The order of the low levels of two electrons on charges 5/2 and 5/4 at R = 0.6 bohr

Two electrons move in the continuum around fixed point charges: X(1) and X(2) are a distance R apart, where R = 0.6. In atomic units Ĥ = h₁ + h₂ + 1/r₁₂, with h = −∇²/2 − (5/2)/r_X(1) − (5/4)/r_X(2). Energies omit the Coulomb energy among the centres, (25/8)/0.6 ≈ 5.208. The point group is C∞v, of whose rotations about the z axis only multiples of 45° are used to sort the states. Levels are numbered 1¹Σ⁺, 2¹Σ⁺, … in each sector. How much of their order can be proved?

Bounds are rounded outwards (lower ones down, upper ones up). Gaps come from the printed numbers.

The states of h below −0.37 are counted by the eigenvalues above 1 of its Birman–Schwinger kernel. Expanding that in 1300 Sturmians, with a bound on the rest, shows that eigenvalue number 31 is at most 0.894, so there are only 30: 10×σ + 6×π + 3×δ + φ. Gaussian orbitals |i⟩ approximate those, and 5×σ + 3×π + δ more allow for correlation. Bounds on their residuals prove h ≥ Σ eᵢ|i⟩⟨i| − 0.37(1 − P), where P projects on all 43. These are the main ones used below, with their radius about the centre of charge, their mean inverse distance from each kind of centre (which shows where they sit) and their e:

orbital | √⟨r²⟩ | ⟨1/r_X(1)⟩ | ⟨1/r_X(2)⟩ | e
1σ | 0.615 | 2.63 | 1.82 | −5.159
2σ | 1.30 | 1.10 | 1.25 | −1.988
1π | 1.55 | 0.86 | 0.82 | −1.660
3σ | 2.02 | 0.77 | 0.65 | −1.493
4σ | 3.3 | 0.46 | 0.49 | −0.841
5σ | 2.9 | 0.43 | 0.43 | −0.794
2π | 3.0 | 0.42 | 0.42 | −0.787
1δ | 3.0 | 0.41 | 0.40 | −0.771
3π | 3.7 | 0.39 | 0.38 | −0.753
6σ | 4.3 | 0.36 | 0.33 | −0.700

Without repulsion a configuration has its bare energy, the sum of its e. A state with an electron outside P is only known to lie above −5.159 − 0.37 = −5.529, a ceiling on every bound from these orbitals. Bazley's projection restores part of the repulsion: by Cauchy–Schwarz, 1/r₁₂ is at least the operator that is (Q r₁₂ Q)⁻¹ on a set Q of configurations and 0 elsewhere, so that replacement lowers every level. Here Q holds all 1849 products, and the true Ĥ in the same space gives upper bounds (30 s). Each gap is relative to the level's distance below the one-electron ion at −5.158.

level | leading configuration (uncertified) | its bare energy | lower | upper | gap
1¹Σ⁺ | (1σ)² 97% | −5.159 − 5.159 = −10.318 | −8.796 | −8.716 | 2.2%
1³Σ⁺ | 1σ 2σ 95% | −5.159 − 1.988 = −7.147 | −6.368 | −6.357 | 0.92%
2¹Σ⁺ | 1σ 2σ 86% | −5.159 − 1.988 = −7.147 | −6.213 | −6.179 | 3.3%
1³Π | 1σ 1π 94% | −5.159 − 1.660 = −6.819 | −6.133 | −6.125 | 0.83%
2³Σ⁺ | 1σ 3σ 94% | −5.159 − 1.493 = −6.652 | −6.100 | −6.094 | 0.64%
1¹Π | 1σ 1π 87% | −5.159 − 1.660 = −6.819 | −6.065 | −6.049 | 1.8%
3¹Σ⁺ | 1σ 3σ 87% | −5.159 − 1.493 = −6.652 | −6.031 | −6.014 | 2.0%
3³Σ⁺ | 1σ 4σ 81% | −5.159 − 0.841 = −6.000 | −5.645 | −5.637 | 1.7%
4¹Σ⁺ | 1σ 4σ 63% | −5.159 − 0.841 = −6.000 | −5.613 | −5.598 | 3.4%
2³Π | 1σ 3π 65% | −5.159 − 0.753 = −5.912 | −5.589 | −5.582 | 1.7%
4³Σ⁺ | 1σ 5σ 80% | −5.159 − 0.794 = −5.953 | −5.589 | −5.580 | 2.1%
5¹Σ⁺ | 1σ 5σ 81% | −5.159 − 0.794 = −5.953 | −5.589 | −5.579 | 2.4%
2¹Π | 1σ 2π 81% | −5.159 − 0.787 = −5.946 | −5.586 | −5.577 | 2.1%
3³Π | 1σ 2π 69% | −5.159 − 0.787 = −5.946 | −5.586 | −5.577 | 2.1%
1³Δ | 1σ 1δ 82% | −5.159 − 0.771 = −5.930 | −5.580 | −5.572 | 1.9%
1¹Δ | 1σ 1δ 82% | −5.159 − 0.771 = −5.930 | −5.579 | −5.571 | 1.9%
5³Σ⁺ | 1σ 6σ 80% | −5.159 − 0.700 = −5.859 | −5.577 | −5.570 | 1.7%
3¹Π | 1σ 3π 65% | −5.159 − 0.753 = −5.912 | −5.570 | −5.560 | 2.5%

The same calculation puts every other level at −5.558 or above, so exactly 5·1 + 4·2 + 5·3 + 4·6 = 52 states lie lower, counting each level's spin and spatial degeneracy. The proved order is 1¹Σ⁺ < 1³Σ⁺ < 2¹Σ⁺ < 1³Π < 2³Σ⁺ < 1¹Π < 3¹Σ⁺ < 3³Σ⁺ < 4¹Σ⁺ < {2³Π, 4³Σ⁺, 5¹Σ⁺, 2¹Π, 3³Π, 1³Δ, 1¹Δ, 5³Σ⁺, 3¹Π}, with chains of overlapping enclosures in braces. Within braces, 2³Π lies below 1³Δ, 1¹Δ and 5³Σ⁺; 4³Σ⁺ lies below 1¹Δ and 5³Σ⁺; 5¹Σ⁺ lies below 5³Σ⁺ and 3¹Π; 2¹Π, 3³Π, 1³Δ and 1¹Δ lie below 3¹Π. Repulsion puts 2³Σ⁺ below 1¹Π, although 1σ 3σ starts 0.167 above 1σ 1π.

Separate Temple–Lehmann bounds with correlated Gaussians narrow 1¹Σ⁺ to [−8.72147889, −8.72147549], 1³Σ⁺ to [−6.359608, −6.359189], 2¹Σ⁺ to [−6.18397, −6.18379], 1³Π to [−6.126789, −6.126613] and 3¹Σ⁺ to [−6.01683, −6.01667].

Where one configuration makes up at least half of both a triplet and a singlet of the same symmetry, the best of these enclosures test Hund's rule. The means are those of the pure configuration in each spin:

configuration | levels | ⟨r₁₂⟩ | ⟨1/r₁₂⟩ | singlet − triplet | lower level
1σ 2σ | 1³Σ⁺, 2¹Σ⁺ | 1.42, 1.22 | 0.840, 1.14 | [0.175219, 0.175818] | triplet
1σ 1π | 1³Π, 1¹Π | 1.59, 1.47 | 0.750, 0.901 | [0.061613, 0.077789] | triplet
1σ 3σ | 2³Σ⁺, 3¹Σ⁺ | 1.97, 1.93 | 0.595, 0.725 | [0.07717, 0.08333] | triplet
1σ 4σ | 3³Σ⁺, 4¹Σ⁺ | 3.18, 3.16 | 0.398, 0.455 | [0.024, 0.047] | triplet
1σ 3π | 2³Π, 3¹Π | 3.52, 3.50 | 0.364, 0.402 | [0.012, 0.029] | triplet
1σ 5σ | 4³Σ⁺, 5¹Σ⁺ | 2.81, 2.80 | 0.423, 0.429 | [−0.009, 0.010] | undecided
1σ 2π | 3³Π, 2¹Π | 2.84, 2.83 | 0.417, 0.422 | [−0.009, 0.009] | undecided
1σ 1δ | 1³Δ, 1¹Δ | 2.90, 2.90 | 0.405, 0.409 | [−0.007, 0.009] | undecided